Choosing moments to bound the energy of a seven-site cluster with 12 bonds in the Hubbard model

The seven sites have one orbital each, and the 12 bonds are 1–2–3–4–5, 1–4, 1–5, 1–6, 1–7, 2–5, 2–6, 2–7 and 3–5. The Hamiltonian is H = −t Σ hᵢⱼ + U Σ nᵢ↑nᵢ↓, where hᵢⱼ = Σσ (c†ᵢσ cⱼσ + h.c.) hops along a bond. Here t = −1 and U = 3, so energies are in units of |t|.

E₀ is the lowest energy of this finite lattice model with eight electrons. Which of 10 families of constraints raise a lower bound on it most cheaply?

Bounds are rounded outwards (lower ones down, upper ones up), and in the table of candidates, shares between 1.5% and 2% are rounded down. Unless stated otherwise, gaps and percentages come from the printed numbers.

The one-electron levels are −2 (twice), −0.903, 0 (twice), 1.194 and 3.709, so eight free electrons leave an open shell, with two in the two orbitals at 0, at a total of −9.81. With the interaction, the best determinant found, which breaks spin symmetry with |n↑ − n↓| up to 0.73, gives E₀ ≤ −3.8237, and a Lanczos vector of spin 0 over 1225 determinants gives E₀ ≤ −4.3101. Their difference, 0.4864, serves as the correlation energy.

A ground state makes the matrix ⟨A†B⟩ positive semidefinite for A, B in any list of operators, and has ⟨A†(Σnᵢ − 8)⟩ = 0, so the least ⟨H⟩ under these conditions is a lower bound. The first list has 1, cᵢσ, nᵢ, nᵢ↑nᵢ↓, cᵢ↑cᵢ↓, the spins Sᵢ and their adjoints. Averaging over spin rotations and the four permutations of the sites that preserve H leaves 75 unknown moments, and the bound is −6.8065. No state has the optimal moments found. They make site 3 empty, single and double with probabilities p₀ = 0.000, p₁ = 0.922 and p₂ = 0.078, for which Cauchy–Schwarz limits √(⟨h₂₃⟩² + ⟨h₃₄⟩² + ⟨h₃₅⟩²) to √(8p₁)(√p₀ + √p₂) = 0.76, yet they have √(0.759² + 0.699² + 1.200²) = 1.58.

At site 3 the equations of motion are
  [c₃↑, H] = c₂↑ + c₄↑ + c₅↑ + 3n₃↓c₃↑,
  [n₃↓c₃↑, H] = 3n₃↓c₃↑ + (n₃↓c₂↑ − S⁻₃c₂↓ + c†₂↓c₃↑c₃↓) + (n₃↓c₄↑ − S⁻₃c₄↓ + c†₄↓c₃↑c₃↓) + (n₃↓c₅↑ − S⁻₃c₅↓ + c†₅↓c₃↑c₃↓).
They suggest some of these 10 candidates, each taken together with adjoints, spin-rotated images and i ↔ j:
- Hubbard operators: nᵢ↓cᵢ↑ on the 7 sites
- bond hops: c†ᵢσ cⱼσ′ on the 12 bonds
- spin-dressed electrons: Sᶻᵢcⱼ↑ + S⁻ᵢcⱼ↓ on the 12 bonds
- charge-dressed electrons: nᵢcⱼ↑ on the 12 bonds
- spin twists: Sᵢ×Sⱼ on the 12 bonds
- assisted hops: Σσ (nᵢ,−σ − ½)c†ᵢσ cⱼσ on the 12 bonds
- distant spin dressings: Sᶻᵢcₖ↑ + S⁻ᵢcₖ↓ on the 9 pairs i, k two bonds apart
- distant pairs: cᵢσ cₖσ′ on the 9 pairs i, k two bonds apart
- two-site density matrices: ρ ⪰ 0 on the 12 bonds
- three-site density matrices: ρ ⪰ 0 on the 22 connected triples

Each round tries every candidate left. The table gives the share of the remaining gap that it closes, and in brackets the moments that it adds. Of those that close at least 2% and a third of the round's largest share, the best per added moment is kept. A row ends when its family is kept. We stop after six rounds. Figures for sets whose bounds aren't printed use unrounded values.

candidate | round 1 | round 2 | round 3 | round 4 | round 5 | round 6
Hubbard operators | 72% (27)
bond hops | 59% (146) | 18% (136) | 11% (119) | 5% (84) | 1.9% (58) | 4% (43)
spin-dressed electrons | 0% (147) | 67% (158) | 74% (218)
charge-dressed electrons | 29% (137) | 16% (148) | 28% (230) | 26% (243)
spin twists | 0% (27) | 0% (27) | 0% (27) | 0% (27) | 0% (27) | 0% (12)
assisted hops | 34% (315) | 1% (295) | 1.5% (295) | 2% (280) | 0.1% (217) | 1% (98)
distant spin dressings | 0% (79) | 52% (89)
distant pairs | 0.1% (47) | 0% (40) | 0% (33) | <0.1% (33) | 0% (33) | 0% (27)
two-site density matrices | 25% (16) | 2% (0) | 1% (0) | 3% (0) | 0% (0) | 0% (0)
three-site density matrices | 51% (603) | 52% (576) | 30% (554) | 16% (450) | 16% (366)

round | added | moments | largest block | seconds for the kept set | E₀ ≥ | gap/correlation energy
1 | Hubbard operators | 102 | 8 | 0.06 | −5.0151 | 145%
2 | distant spin dressings | 191 | 15 | 0.1 | −4.6473 | 69%
3 | spin-dressed electrons | 409 | 25 | 0.3 | −4.3978 | 18%
4 | charge-dressed electrons | 652 | 35 | 0.8 | −4.3753 | 13%
5 | three-site density matrices | 1018 | 35 | 1.8 | −4.3648 | 11%
6 | bond hops | 1061 | 35 | 2.0 | −4.3624 | 11%

The spin-dressed electrons work together with the Hubbard operators: they raise the bound by under 0.001 in round 1, but by 0.473 in round 2. Once the Hubbard operators are in, the gain from bond hops falls from 1.477 to 0.124. Leaving one family out of the final set multiplies its gap by 3.9 (Hubbard operators), 1.65 (distant spin dressings), 2.7 (spin-dressed electrons), 1.36 (charge-dressed electrons), 1.22 (three-site density matrices) and 1.05 (bond hops).

Here are some uncertified moments of the optima found, beside the symmetry-averaged trial state's. Spin correlations are left out where the energy needn't fix them yet.

moment | round 1 | round 2 | round 6 | trial state
⟨n₁⟩ | 1.177 | 1.146 | 1.155 | 1.158
⟨n₃⟩ | 1.119 | 1.125 | 1.151 | 1.154
⟨n₅⟩ | 1.250 | 1.281 | 1.293 | 1.294
⟨n₆⟩ | 1.078 | 1.089 | 1.047 | 1.041
⟨n₁↑n₁↓⟩ | 0.248 | 0.223 | 0.251 | 0.257
⟨n₃↑n₃↓⟩ | 0.186 | 0.199 | 0.235 | 0.241
⟨n₅↑n₅↓⟩ | 0.309 | 0.341 | 0.358 | 0.361
⟨n₆↑n₆↓⟩ | 0.123 | 0.157 | 0.124 | 0.120
⟨h₁₂⟩ | −0.642 | −0.655 | −0.641 | −0.659
⟨h₁₄⟩ | −0.649 | −0.609 | −0.645 | −0.626
⟨h₁₅⟩ | −0.548 | −0.504 | −0.512 | −0.503
⟨h₁₆⟩ | −0.849 | −0.835 | −0.813 | −0.816
⟨h₃₄⟩ | −0.750 | −0.706 | −0.654 | −0.667
⟨S₁·S₂⟩ | – | – | −0.011 | −0.011
⟨S₁·S₄⟩ | – | – | −0.013 | 0.001
⟨S₁·S₅⟩ | – | – | −0.054 | −0.052
⟨S₁·S₆⟩ | – | – | −0.233 | −0.238

The mean occupations per one-electron orbital, each rounded on its own, are:

level | round 1 | round 2 | round 6 | trial state
−2.000 | 1.983 | 1.936 | 1.952 | 1.951
−0.903 | 1.760 | 1.869 | 1.874 | 1.879
0.000 | 1.056 | 1.049 | 0.998 | 1.002
1.194 | 0.143 | 0.128 | 0.171 | 0.161
3.709 | 0.018 | 0.034 | 0.055 | 0.056

With the multipliers checked in interval arithmetic, the families kept give −4.3624 ≤ E₀ ≤ −4.3101. For other values of U, here is the bracket with the first list and Hubbard operators, and the share of it that one more family closes.

U | −8 | −2 | 1 | 2 | 4 | 8 | 16
E₀ ≤ | −35.388 | −15.315 | −7.794 | −5.974 | −2.771 | 2.567 | 11.612
E₀ ≥ | −36.338 | −15.752 | −8.075 | −6.486 | −3.634 | 1.376 | 10.341
bond hops | 4% | 23% | 27% | 22% | 17% | 14% | 9%
spin-dressed electrons | 11% | 27% | 68% | 68% | 67% | 64% | 60%
charge-dressed electrons | 42% | 36% | 22% | 18% | 15% | 13% | 14%
spin twists | 0% | 0% | 0% | 0% | 0% | 0% | 0%
assisted hops | 5% | 0.1% | 0.1% | 0.4% | 1% | 4% | 11%
distant spin dressings | 7% | 38% | 58% | 54% | 51% | 49% | 48%
distant pairs | 0% | 0% | 0% | 0% | 0% | 0% | 0%
two-site density matrices | 2% | 1% | 0.3% | 1% | 3% | 7% | 15%
three-site density matrices | 50% | 55% | 55% | 52% | 52% | 55% | 61%